Three different atoms in a one-dimensional trap

Atoms A, B and C of masses 6, 1 and 3 move on a continuous line, each in a harmonic trap with ħ = ω = 1. Pairs repel by gδ(x − x′), with g(AB) = 1, g(AC) = 3 and g(BC) = 5. E is the lowest level of odd parity of the internal motion, without the centre of mass's ½.

Bounds are rounded outwards (lower ones down, upper ones up). Gaps come from the printed numbers.

In mass-scaled coordinates this is a plane oscillator, where a pair of reduced mass μ makes a δ line of strength γ = g√μ: 1√(6/7) = 0.92582 for AB, 3√2 = 4.2426 for AC and 5√(3/4) = 4.3301 for BC. Each ordering fills a wedge of angle φ, with cos²φ = (6/7) × 2/6² = 1/21 (77.40°) for BAC, cos²φ = (6/7) × (3/4)/1² = 9/14 (36.70°) for ABC and cos²φ = 2 × (3/4)/3² = 1/6 (65.91°) for ACB. Free levels are 2, 2, 4, 4, 4, 4, 6, 6, …, and hard cores on all three pairs give 1 + 180°/77.40° in BAC, so 2 ≤ E ≤ 3.326.

In the free states with (1, 0) and (0, 1) quanta along and across AB, √π V = 0.92582 × [[1, 0], [0, 0]] + 4.2426 × [[1/21, 0.2130], [0.2130, 20/21]] + 4.3301 × [[9/14, −0.4792], [−0.4792, 5/14]] ≈ [[3.911, −1.171], [−1.171, 5.587]], with eigenvalues 3.309 and 6.189, so first order estimates 2 + 3.309/√π = 3.867, beyond even the hard-core value.

Weinstein weakens each line by letting it act on only n Hermite modes. With G their free resolvent, each negative eigenvalue of 1/γ + G(ε) is a level lifted above ε. Take ε = 2.74 and the mode x exp(−x²/2), which leaves 1.24 for the motion across. On one line G = Γ(−0.37)/2Γ(0.13) = −0.2662. Between lines whose directions differ by θ, √π G = Σⱼ C(2j, j) 4⁻ʲ cos²ʲ⁻¹θ (cos²θ − 2j sin²θ)/(2j + 2 − ε):
AB and AC, θ = 77.40°: √(1/21) × [−1/0.74 − (13/14)/1.26 − (79/1176)/3.26 − (85/21168)/5.26 − 0.000224/7.26 + …], so the whole series gives G = −0.2597
AB and BC, θ = 36.70°: √(9/14) × [−1/0.74 − (1/28)/1.26 − (297/1568)/3.26 − (1215/6272)/5.26 − 0.161/7.26 + …], so G = −0.6924
AC and BC, θ = 180° − 65.91°: −√(1/6) × [−1/0.74 − (3/4)/1.26 − (19/96)/3.26 − (145/3456)/5.26 − 0.00823/7.26 + …], so G = 0.4645.
On AB, AC and BC, 1/γ + G = [[1.0801 − 0.2662, −0.2597, −0.6924], [−0.2597, 0.2357 − 0.2662, 0.4645], [−0.6924, 0.4645, 0.2309 − 0.2662]], with eigenvalues −0.595, −0.012 and 1.35. Of two free levels under 2.74, none can stay, so E ≥ 2.74. At 2.79, [[0.873, −0.253, −0.655], [−0.253, 0.029, 0.451], [−0.655, 0.451, 0.024]] lifts one of two, too few.

Rayleigh–Ritz with polynomials in each wedge's polar coordinates gives upper bounds. Gaps are relative to the shift from 2, about 0.754.
n | trial functions | lower | upper | gap | time
1 | 6 | 2.74 | 2.93 | 25% | 0.097 s
2 | 18 | 2.7533 | 2.7570 | 0.49% | 0.11 s
4 | 60 | 2.75410 | 2.75429 | 0.025% | 0.13 s
8 | 126 | 2.754237 | 2.754271 | 0.0045% | 0.19 s
16 | 270 | 2.7542632 | 2.7542699 | 0.00089% | 0.31 s
32 | 432 | 2.7542684 | 2.7542698 | 0.00019% | 1.1 s
So 2.7542684 ≤ E ≤ 2.7542698. Eight modes give 2.424 without AB (whose trial ⟨V⟩ is 0.201), 2.099 without AC (whose trial ⟨V⟩ is 0.106) and 2.333 without BC (whose trial ⟨V⟩ is 0.018).

The same methods enclose the other low levels of this symmetry.
level | free | bounds (lower at n = 8) | all cores hard
second | 2 | [3.334147, 3.334212] | 1 + 180°/65.91° ≈ 3.731 in ACB
third | 4 | [4.367202, 4.367213] | 3 + 180°/77.40° ≈ 5.326 in BAC
fourth | 4 | [4.70292, 4.70303] | 1 + 360°/77.40° ≈ 5.651 in BAC
fifth | 4 | [5.26383, 5.26410] | 3 + 180°/65.91° ≈ 5.731 in ACB
sixth | 4 | [5.345565, 5.345568] | 1 + 180°/36.70° ≈ 5.905 in ABC

Scaling all couplings:
g(AB), g(AC), g(BC) | lower at n = 16 | upper
0.1, 0.3, 0.5 | 2.1616347 | 2.1616349
0.5, 1.5, 2.5 | 2.5308076 | 2.5308103
2, 6, 10 | 2.964683 | 2.964695
10, 30, 50 | 3.238842 | 3.238853